Raising a 2-RDM bound without knowing the answer: 6 electrons in 6 orbitals of the molecule N=C=C=O with its N–C2–C3–O dihedral at 130°

The molecule C₂HNO (SMILES N=C=C=O, with its heavy atoms numbered from the left), turned about its C2–C3 bond so that the dihedral N–C2–C3–O is 130° (from 180°). Bond lengths in Å: N–C2 1.24; C2–C3 1.30; C3–O 1.18. We keep 6 electrons in 6 atom-centred combinations of RHF/6-31G orbitals, and freeze the other 22. They are 1 = p(C3), 2 = p(O), 3 = p(N), 4 = p(C2), 5 = sp(C2), 6 = p′(C3).

H = Σ h_pq E_pq + ½ Σ (pq|rs)(E_pq E_rs − δ_qr E_ps), where E_pq = a_p†a_q + b_p†b_q, and a and b annihilate up and down electrons. Our bounds are for this finite model, defined by these rounded integrals, with h_pq = h_qp, (pq|rs) = (qp|rs) = (rs|pq) and all others zero. Repulsion integrals under 2 were replaced by their mean field. All energies are in millihartree.
h11 = −2167, h22 = −2022, h33 = −1758, h44 = −2145, h55 = −2149, h66 = −2095, h12 = −156, h13 = 19, h14 = −136, h15 = 9, h16 = −7, h23 = −9, h24 = 14, h25 = 2, h26 = 4, h34 = −143, h35 = −8, h36 = 3, h45 = 4, h46 = −8, h56 = −154
(11|11) = 669, (11|22) = 380, (11|33) = 206, (11|44) = 340, (11|55) = 331, (11|66) = 564, (22|22) = 833, (22|33) = 145, (22|44) = 208, (22|55) = 230, (22|66) = 387, (33|33) = 733, (33|44) = 360, (33|55) = 332, (33|66) = 223, (44|44) = 645, (44|55) = 557, (44|66) = 330, (55|55) = 621, (55|66) = 334, (66|66) = 606
(12|12) = 5, (14|14) = 4, (15|15) = 2, (16|16) = 34, (25|25) = 2, (26|26) = 4, (34|34) = 6, (36|36) = 2, (45|45) = 38, (46|46) = 3, (56|56) = 8
(11|12) = −6, (11|13) = 3, (11|14) = −8, (11|16) = 2, (11|34) = −7, (22|12) = −17, (22|14) = −7, (22|16) = −4, (22|23) = 3, (22|24) = 5, (22|34) = −2, (22|46) = 2, (22|56) = −33, (33|12) = −2, (33|13) = 3, (33|14) = −5, (33|23) = 3, (33|34) = −17, (33|56) = −9, (44|12) = −6, (44|14) = −5, (44|24) = 6, (44|34) = −11, (44|56) = 4, (55|12) = −6, (55|14) = −5, (55|16) = −3, (55|24) = 5, (55|34) = −12, (55|56) = 5, (66|12) = −9, (66|13) = 3, (66|14) = −6, (66|15) = −2, (66|34) = −6
(14|56) = 2, (15|16) = 2, (16|26) = −2, (16|45) = 3, (25|26) = −2, (35|45) = −2, (45|46) = 3

We want a good lower bound on the energy E of the lowest singlet, and will compare with a trial state only at the end. The variational 2-RDM (two-electron reduced density matrix) lower bound, or bootstrap, is a semidefinite program. Its unknowns are the one- and two-body moments (expectation values), and it minimizes ⟨H⟩ under conditions that the true state meets. The moments that it finds, the minimizer, need not be those of any state. They can be taken real, and averaged over spin rotations. We start with the sum rules ⟨N⟩ = 6, ⟨E_pq N⟩ = 6⟨E_pq⟩ and ⟨S²⟩ = 0, and with ⟨O†O⟩ ≥ 0 for every O that removes two electrons (the P condition), adds two (Q) or moves one (G). At each step we try further conditions, going on to larger ones, up to a limit, if none gains much. We shortlist them by their results, and from that list keep the cheapest that gains at least nine tenths as much as the best.

For orbital 1, say, α1 = a1†a1, β1 = b1†b1, α1′ = 1 − α1, n1 = E11, q1 = n1 − 1, S1 is its spin, and s1 projects on single occupation. Numbers are computed in floating point unless they are called proved. Proved bounds are rounded outwards. Unproved energies and gains can be off by 1 in their last digit, as we round them so that they add up. Working uses the printed numbers, an expectation value given without working uses the unrounded moments, and a 0 may be a small number rounded.

Step 1. P, Q and G give −8286.412. We show a few of the moments, rounded, in units of 10⁻⁴.
moment | meaning | minimizer
q2 | excess electrons in p(O) | 2717
q1 | excess electrons in p(C3) | −2141
q6 | excess electrons in p′(C3) | −1368
q5q6 | excess electrons in sp(C2) times excess electrons in p′(C3) | −3635
q1q2 | excess electrons in p(C3) times excess electrons in p(O) | −3160
q3q4 | excess electrons in p(N) times excess electrons in p(C2) | −2518
S5·S6 | spin correlation of sp(C2) and p′(C3) | −4753
S3·S4 | spin correlation of p(N) and p(C2) | −4692
S1·S2 | spin correlation of p(C3) and p(O) | −4209
E65 | an electron from sp(C2) to p′(C3) | 9217
E43 | an electron from p(N) to p(C2) | 8336
E21 | an electron from p(C3) to p(O) | 8208

Erdahl's T1 condition is ⟨O†O + OO†⟩ ≥ 0 for any sum O of products of three annihilators. The three-body terms cancel. T2 is like T1, but for products of a creator followed by two annihilators. The negative eigenvalues of the whole T1 matrix, over spin orbitals, add up to −3765 in those units, with most weight on products of the orbitals 125 (6%), 346 (6%), 345 (6%) and 126 (6%). Those of T2 add up to −18437, led by 6†56 (2%), 5†56 (2%), 1†26 (2%) and 5†34 (2%).

To find the numbered tests, we scan thousands of simple inequalities at the minimizer, and pick a few that it breaks, favouring short ones with a large estimated gain.

(1) This tests the spins and occupations of p(C2), sp(C2) and p′(C3) with the T2 operators u = E45a6, v = E46a5 and w = E54a6, writing (u,v) for ⟨u†v + vu†⟩.
(u,u) = ⟨½ − ½ q4q5 − ½ q4q6 + ½ q5q6 − 2 S4·S5⟩ = 5000 − ½(−677) − ½(671) + ½(−3635) − 2(401) = 2383.5
(v,v) = ⟨½ − ½ q4q5 − ½ q4q6 + ½ q5q6 − 2 S4·S6⟩ = 5000 − ½(−677) − ½(671) + ½(−3635) − 2(−391) = 3967.5
(w,w) = ⟨½ − ½ q4q5 + ½ q4q6 − ½ q5q6 − 2 S4·S5⟩ = 5000 − ½(−677) + ½(671) − ½(−3635) − 2(401) = 6689.5
(u,v) = ⟨−¼ + ¼ q4q5 + ¼ q4q6 − ¼ q5q6 + S4·S5 + S4·S6 − S5·S6⟩ = −2500 + ¼(−677) + ¼(671) − ¼(−3635) + 401 + (−391) − (−4753) ≈ 3170
(u,w) = ⟨E54²⟩ = −288
(v,w) = ⟨−½ E54²⟩ = −½(−288) = 144
For O = 15u − 12v + w, (O,O) = 225(2383.5) + 144(3967.5) + 6689.5 − 360(3170) + 30(−288) − 24(144) = −38999, which is impossible.

(2) This tests the amplitude for moving two electrons from p(C2) and sp(C2) to p(N) and p′(C3) with the T1 operators u = b4a5a6, v = a3a6b6 and w = a4b5a6.
(u,u) = ⟨β4α5α6 + β4′α5′α6′⟩ = ⟨¼ + ¼ q4q5 + ¼ q4q6 + ¼ q5q6 − ⅓ S4·S5 − ⅓ S4·S6 + ⅓ S5·S6⟩ = 2500 + ¼(−677) + ¼(671) + ¼(−3635) − ⅓(401) − ⅓(−391) + ⅓(−4753) ≈ 2.1
(v,v) = ⟨α3α6β6 + α3′α6′β6′⟩ = ⟨½ − ½ s6 + ½ q3q6⟩ = 5000 − ½(6354) + ½(−137) = 1754.5
(w,w) = ⟨α4β5α6 + α4′β5′α6′⟩ = ⟨¼ + ¼ q4q5 + ¼ q4q6 + ¼ q5q6 − ⅓ S4·S5 + ⅓ S4·S6 − ⅓ S5·S6⟩ = 2500 + ¼(−677) + ¼(671) + ¼(−3635) − ⅓(401) + ⅓(−391) − ⅓(−4753) ≈ 2910
(u,v) = ⟨a3†b6†b4a5⟩ = ⟨⅙ E34E65 + ⅓ E64E35⟩ = ⅙(7732) + ⅓(−4128) ≈ −87
(u,w) = ⟨−a4†b5†b4a5⟩ = ⟨⅔ S4·S5⟩ = ⅔(401) ≈ 267
(v,w) = ⟨−a3†b6†b5a4⟩ = ⟨−⅓ E34E65 − ⅙ E64E35⟩ = −⅓(7732) − ⅙(−4128) ≈ −1889
For O = 8u − v − w, (O,O) = 64(2.1) + 1754.5 + 2910 − 16(−87) − 16(267) + 2(−1889) ≈ −1859, which is impossible.

T2′ extends T2 by letting each of its two squares add its own single annihilators, on any of the same orbitals, to O. Braces limit O to some orbitals. Three sets in braces give the orbitals for each of O's three factors. Doublet or quartet limits O to that spin. We can ask that a few orbitals have a positive reduced density matrix, with only the electron numbers and spins that the other orbitals can complete. Its higher moments are new unknowns, shared with any other condition on those orbitals.
A condition's cost is its number of Lagrange multipliers: one for an equation or inequality, and r(r + 1)/2 for each spin block with r rows, which makes 2034 for P, Q and G. Its least eigenvalue is that of its matrix at the current minimizer, in the moments' units, with a row for each distinct product of operators. Its gain is the rise in the bound when we add it and solve again. A density matrix has a row for each allowed state. Higher moments are chosen to make the least eigenvalue as large as possible, even where kept conditions share them.
To search for good orbitals for a type of condition, we estimate the gains of many choices, solve with up to three of the most promising, and list the best. Other candidates may just take the orbitals of a numbered test. In all we solve with 18 conditions, and list 8.
condition | cost | least eigenvalue | gain
(1) with any coefficients | 6 | −105 | 0.425
T1 on {6}{3,4}{5,6} | 24 | −53 | 0.686
quartet T1 on {1,3,4,5,6} | 55 | −43 | 0.638
T2′ on {1,2} | 81 | 43 | 0.000
T2 on {1,3,4,6}†{6}{5,6} | 88 | −64 | 0.992
density matrix of {1,3,4} | 105 | −4.0 | 1.203
T2′ on {1,3,4,6}†{5}{6} | 181 | −59 | 0.741
density matrices of all pairs | 225 | −0.49 | 0.004
We keep the density matrix of {1,3,4}, and the bound rises to −8285.209.

Step 2. From here on we mostly pick moments that have changed a lot, or that a test below depends on.
moment | meaning | last minimizer | minimizer
q3q5 | excess electrons in p(N) times excess electrons in sp(C2) | 135 | 77
q4q6 | excess electrons in p(C2) times excess electrons in p′(C3) | 671 | 595
S2·S3 | spin correlation of p(O) and p(N) | −1006 | −965
S3·S5 | spin correlation of p(N) and sp(C2) | −369 | −412
E21 | an electron from p(C3) to p(O) | 8208 | 8238

The negative eigenvalues of T1 add up to −3383, led by 125 (7%), 126 (7%), 345 (6%) and 346 (6%). Those of T2 add up to −15049, led by 6†56 (2%), 5†56 (2%), 6†12 (2%) and 5†12 (2%).

(3) An odd number of electrons in p(N), sp(C2) and p′(C3) leaves a net spin. With Y = q3 + q5 + q6 and T = S3 + S5 + S6, Y + 2Tz is odd, so its square is at least 1, and averaging over rotations gives 3Y² + 4T² ≥ 3.
⟨Y²⟩ = ⟨3 − s3 − s5 − s6 + 2 q3q5 + 2 q3q6 + 2 q5q6⟩ = 30000 − 7241 − 6375 − 6375 + 2(77) + 2(−81) + 2(−3614) = 2773
⟨T²⟩ = ⟨¾ s3 + ¾ s5 + ¾ s6 + 2 S3·S5 + 2 S3·S6 + 2 S5·S6⟩ = ¾(7241) + ¾(6375) + ¾(6375) + 2(−412) + 2(370) + 2(−4758) ≈ 5393
⟨3Y² + 4T² − 3⟩ = 3(2773) + 4(5393) − 30000 = −109, which is impossible.

(4) This tests the amplitude for moving two electrons from p(N) and sp(C2) to p(C2) and p′(C3) with the T1 operators u = b4a5a6, v = a4b5a6 and w = a3a5b5.
(u,u) = ⟨β4α5α6 + β4′α5′α6′⟩ = ⟨¼ + ¼ q4q5 + ¼ q4q6 + ¼ q5q6 − ⅓ S4·S5 − ⅓ S4·S6 + ⅓ S5·S6⟩ = 9
(v,v) = ⟨α4β5α6 + α4′β5′α6′⟩ = ⟨¼ + ¼ q4q5 + ¼ q4q6 + ¼ q5q6 − ⅓ S4·S5 + ⅓ S4·S6 − ⅓ S5·S6⟩ = 2904
(w,w) = ⟨α3α5β5 + α3′α5′β5′⟩ = ⟨½ − ½ s5 + ½ q3q5⟩ = 1851
(u,v) = ⟨−a4†b5†b4a5⟩ = ⟨⅔ S4·S5⟩ = 276
(u,w) = ⟨−a6†b4†b5a3⟩ = ⟨−⅙ E43E65 − ⅓ E63E45⟩ = −129
(v,w) = ⟨−a4†a6†a5a3⟩ = ⟨−⅙ E43E65 + ⅙ E63E45⟩ = −2016
For O = 19u − 3v − 2w, (O,O) = 361(9) + 9(2904) + 4(1851) − 114(276) − 76(−129) + 12(−2016) = −9063, which is impossible.

The Brillouin conditions are ⟨[H, E_pq]⟩ = 0, which holds in any eigenstate.
We solve with 18 conditions, and list 11.
condition | cost | least eigenvalue | gain
(3) alone | 1 | – | 0.018
(4) with any coefficients | 6 | −25 | 0.264
Brillouin conditions | 15 | – | 0.046
T1 on {5}{3,4}{5,6} | 24 | −46 | 0.407
quartet T1 on {1,3,4,5,6} | 55 | −48 | 0.590
T2′ on {1,2} | 81 | 41 | 0.000
T2 on {1,2,4,5}†{6}{5,6} | 88 | −71 | 0.897
density matrix of {3,5,6} | 105 | −1.4 | 0.145
density matrix of {4,5,6} | 105 | −4.6 | 0.839
T2′ on {1,4}†{5}{5,6} | 108 | −51 | 0.528
density matrices of all pairs | 225 | 0.21 | 0.000
We keep T2 on {1,2,4,5}†{6}{5,6}, and the bound rises to −8284.312.

Step 3.
moment | meaning | last minimizer | minimizer
S2·S5 | spin correlation of p(O) and sp(C2) | 248 | 151
S2·S6 | spin correlation of p(O) and p′(C3) | −267 | −168
S4·S6 | spin correlation of p(C2) and p′(C3) | −416 | −391
E43 | an electron from p(N) to p(C2) | 8330 | 8344
E34E65 | electrons from p(C2) to p(N) and from sp(C2) to p′(C3) | 7827 | 7877

The negative eigenvalues of T1 add up to −3248, led by 126 (7%), 345 (7%), 346 (5%) and 125 (5%). Those of T2 add up to −14831, led by 6†56 (2%), 5†56 (2%), 5†12 (2%) and 6†34 (2%).

(5) This tests the amplitude for moving two electrons from p(C2) and sp(C2) to p(N) and p′(C3) with the T1 operators u = b4a5a6, v = a3a6b6, w = a4b5a6 and x = a1a6b6.
(u,u) = ⟨β4α5α6 + β4′α5′α6′⟩ = ⟨¼ + ¼ q4q5 + ¼ q4q6 + ¼ q5q6 − ⅓ S4·S5 − ⅓ S4·S6 + ⅓ S5·S6⟩ = 13
(v,v) = ⟨α3α6β6 + α3′α6′β6′⟩ = ⟨½ − ½ s6 + ½ q3q6⟩ = 1784
(w,w) = ⟨α4β5α6 + α4′β5′α6′⟩ = ⟨¼ + ¼ q4q5 + ¼ q4q6 + ¼ q5q6 − ⅓ S4·S5 + ⅓ S4·S6 − ⅓ S5·S6⟩ = 2914
(x,x) = ⟨α1α6β6 + α1′α6′β6′⟩ = ⟨½ − ½ s6 + ½ q1q6⟩ = 1741
(u,v) = ⟨a3†b6†b4a5⟩ = ⟨⅙ E34E65 + ⅓ E64E35⟩ = −95
(u,w) = ⟨−a4†b5†b4a5⟩ = ⟨⅔ S4·S5⟩ = 250
(u,x) = ⟨a1†b6†b4a5⟩ = ⟨⅙ E14E65 + ⅓ E64E15⟩ = −28
(v,w) = ⟨−a3†b6†b5a4⟩ = ⟨−⅓ E34E65 − ⅙ E64E35⟩ = −1922
(v,x) = ⟨−a3†a1 + a3†a1α6 + a3†a1β6⟩ = ⟨½ E31q6⟩ = −311
(w,x) = ⟨−a1†b6†b5a4⟩ = ⟨−⅓ E14E65 − ⅙ E64E15⟩ = −502
For O = 12u − 3v − 3w − x, (O,O) = 144(13) + 9(1784) + 9(2914) + 1741 − 72(−95) − 72(250) − 24(−28) + 18(−1922) + 6(−311) + 6(−502) = −4067, which is impossible.

We solve with 15 conditions, and list 8.
condition | cost | least eigenvalue | gain
(5) alone | 1 | – | 0.168
T1 on {6}{5,6}{1,3,4} | 51 | −34 | 0.305
T2′ on {1,2} | 81 | 43 | 0.000
density matrix of {4,5,6} | 105 | −3.1 | 0.567
quartet T1 | 210 | −50 | 0.569
density matrices of all pairs | 225 | 0.44 | 0.000
T2′ on {1,2,3,4,6}†{5,6}{5,6} | 543 | −64 | 0.736
T2 on {1,2,3,4,6}†{2}{1,2,3,5} | 750 | −73 | 0.741
We keep T2′ on {1,2,3,4,6}†{5,6}{5,6}, and the bound rises to −8283.576.

Step 4.
moment | meaning | last minimizer | minimizer
q4q6 | excess electrons in p(C2) times excess electrons in p′(C3) | 577 | 562
S2·S5 | spin correlation of p(O) and sp(C2) | 151 | 102
S2·S6 | spin correlation of p(O) and p′(C3) | −168 | −114
S4·S6 | spin correlation of p(C2) and p′(C3) | −391 | −345
E65 | an electron from sp(C2) to p′(C3) | 9229 | 9253

The negative eigenvalues of T1 add up to −2650, led by 126 (7%), 345 (6%), 125 (4%) and 346 (4%). Those of T2 add up to −12592, led by 6†56 (2%), 5†56 (2%), 5†12 (2%) and 2†12 (2%).

(6) This tests the amplitude for moving two electrons from p(C2) and sp(C2) to p(N) and p′(C3) with the T1 operators u = b4a5a6, v = a4b5a6, w = a3a6b6 and x = a2b4a5.
(u,u) = ⟨β4α5α6 + β4′α5′α6′⟩ = ⟨¼ + ¼ q4q5 + ¼ q4q6 + ¼ q5q6 − ⅓ S4·S5 − ⅓ S4·S6 + ⅓ S5·S6⟩ = 12
(v,v) = ⟨α4β5α6 + α4′β5′α6′⟩ = ⟨¼ + ¼ q4q5 + ¼ q4q6 + ¼ q5q6 − ⅓ S4·S5 + ⅓ S4·S6 − ⅓ S5·S6⟩ = 2927
(w,w) = ⟨α3α6β6 + α3′α6′β6′⟩ = ⟨½ − ½ s6 + ½ q3q6⟩ = 1795
(x,x) = ⟨α2β4α5 + α2′β4′α5′⟩ = ⟨¼ + ¼ q2q4 + ¼ q2q5 + ¼ q4q5 − ⅓ S2·S4 + ⅓ S2·S5 − ⅓ S4·S5⟩ = 2142
(u,v) = ⟨−a4†b5†b4a5⟩ = ⟨⅔ S4·S5⟩ = 224
(u,w) = ⟨a3†b6†b4a5⟩ = ⟨⅙ E34E65 + ⅓ E64E35⟩ = −93
(u,x) = ⟨−a6†a2 + a6†a2β4 + a6†a2α5⟩ = ⟨⅓ E62q4 + ⅙ E62q5 + ⅙ E42E64 − ⅙ E52E65⟩ = 82
(v,w) = ⟨−a3†b6†b5a4⟩ = ⟨−⅓ E34E65 − ⅙ E64E35⟩ = −1918
(v,x) = 0
(w,x) = 0
For O = 20u − 3v − 2w − x, (O,O) = 400(12) + 9(2927) + 4(1795) + 2142 − 120(224) − 80(−93) − 40(82) + 12(−1918) + 6(0) + 4(0) = −5271, which is impossible.

We solve with 15 conditions, and list 8.
condition | cost | least eigenvalue | gain
(6) alone | 1 | – | 0.077
density matrix of {4,5,6} | 105 | −2.4 | 0.325
T1 on {2,6}{3,4}{5,6} | 126 | −20 | 0.127
quartet T1 | 210 | −44 | 0.526
density matrices of all pairs | 225 | 0.61 | 0.000
T2′ on {1,2,5}†{6}{1,2,6} | 297 | −11 | 0.002
T2′ on {4,5,6} | 606 | −20 | 0.131
T2 on {1,3,4,5,6}†{5,6}{4,5,6} | 940 | −34 | 0.479
We keep quartet T1, and the bound rises to −8283.050.

Step 5.
moment | meaning | last minimizer | minimizer
S2·S5 | spin correlation of p(O) and sp(C2) | 102 | 126
S2·S6 | spin correlation of p(O) and p′(C3) | −114 | −139
S4·S6 | spin correlation of p(C2) and p′(C3) | −345 | −322
S5·S6 | spin correlation of sp(C2) and p′(C3) | −4717 | −4753
E43 | an electron from p(N) to p(C2) | 8347 | 8363

The negative eigenvalues of T2 add up to −9487, led by 6†56 (3%), 5†56 (2%), 2†12 (2%) and 1†12 (2%).

(7) This tests the amplitude for moving two electrons from p(C2) and sp(C2) to p(N) and p′(C3) with the T1 operators u = b4a5a6, v = b1a5a6, w = a4b5a6 and x = a3a6b6.
(u,u) = ⟨β4α5α6 + β4′α5′α6′⟩ = ⟨¼ + ¼ q4q5 + ¼ q4q6 + ¼ q5q6 − ⅓ S4·S5 − ⅓ S4·S6 + ⅓ S5·S6⟩ = 10
(v,v) = ⟨β1α5α6 + β1′α5′α6′⟩ = ⟨¼ + ¼ q1q5 + ¼ q1q6 + ¼ q5q6 − ⅓ S1·S5 − ⅓ S1·S6 + ⅓ S5·S6⟩ = 7
(w,w) = ⟨α4β5α6 + α4′β5′α6′⟩ = ⟨¼ + ¼ q4q5 + ¼ q4q6 + ¼ q5q6 − ⅓ S4·S5 + ⅓ S4·S6 − ⅓ S5·S6⟩ = 2965
(x,x) = ⟨α3α6β6 + α3′α6′β6′⟩ = ⟨½ − ½ s6 + ½ q3q6⟩ = 1768
(u,v) = ⟨−b4†b1 + b4†b1α5 + b4†b1α6⟩ = ⟨⅙ E41 + ⅓ E41q5 + ⅓ E41q6 + ⅙ E51E45 + ⅙ E61E46⟩ = −4
(u,w) = ⟨−a4†b5†b4a5⟩ = ⟨⅔ S4·S5⟩ = 210
(u,x) = ⟨a3†b6†b4a5⟩ = ⟨⅙ E34E65 + ⅓ E64E35⟩ = −84
(v,w) = ⟨−a4†b5†b1a5⟩ = ⟨−⅙ E41 − ⅙ E41q5 − ⅓ E51E45⟩ = −11
(v,x) = ⟨a3†b6†b1a5⟩ = ⟨⅙ E31E65 + ⅓ E61E35⟩ = 11
(w,x) = ⟨−a3†b6†b5a4⟩ = ⟨−⅓ E34E65 − ⅙ E64E35⟩ = −1913
For O = 20u + 4v − 3w − 2x, (O,O) = 400(10) + 16(7) + 9(2965) + 4(1768) + 160(−4) − 120(210) − 80(−84) − 24(−11) − 16(11) + 12(−1913) = −4119, which is impossible.

We solve with 14 conditions, and list 7.
condition | cost | least eigenvalue | gain
(7) alone | 1 | – | 0.048
(7) with any coefficients | 10 | −9.7 | 0.066
T2′ on {4,5,6} | 606 | −14 | 0.098
density matrix of {1,3,4,5} | 860 | −1.1 | 3.165
T2 on {1,3,4,5,6}†{5,6}{4,5,6} | 940 | −29 | 0.412
T2′ on {1,2,6}†{5,6}{1,2,5,6} | 1110 | −105 | 0.873
T2 on {1,2,3,4,5,6}†{5,6}{2,5,6} | 1347 | −91 | 0.664
We keep the density matrix of {1,3,4,5}, and the bound rises to −8279.885.

We stop here, at our limit of five steps.

How much is still missing? The bound has risen by 6.527, while the sum of T2's negative eigenvalues, in units of 10⁻³, has gone from −1844 to −680. But that sum can't see what T2 itself misses, so a small one doesn't mean a small gap. To know, we need an upper bound.
A configuration lists the number of electrons in each orbital. The upper bound comes from a trial state, here the lowest singlet eigenvector, at −8276.276. Its main configurations, with their weights rounded down, are 111111 26.0%, 021111 13.0%, 111120 9.5%, 112011 6.6%, 021120 4.5%, 111102 4.5%. So the gap was 10.136 and is now 3.609, with 64% of it closed.

These five additions cost 1806. Leaving out each addition in turn would lose 0.000, 0.000, 0.303, 0.643 and 3.165. So the density matrix of {1,3,4}, for one, could now be dropped. For comparison, P, Q and G would leave 2.453 with all of T1 at a cost of 2695, or 0.371 with all of T2′ at a cost of 30201.

For the conditions that we kept, the Lagrange multipliers write H as a constant plus terms with nonnegative expectation values (a sum-of-squares certificate, too long to print). Rounding them and the trial state, checking in exact arithmetic and rounding the result outwards proves −8279.885 ≤ E ≤ −8276.276.
Evaluating the certificate in the trial state shows where the remaining gap is, rounded so as to add up: 0.290 in P, 0.434 in Q, 1.526 in G, 0.007 in the density matrix of {1,3,4}, 0.606 in T2′ on {1,2,3,4,6}†{5,6}{5,6}, 0.434 in quartet T1 and 0.312 in the density matrix of {1,3,4,5}. The other condition has under 0.001.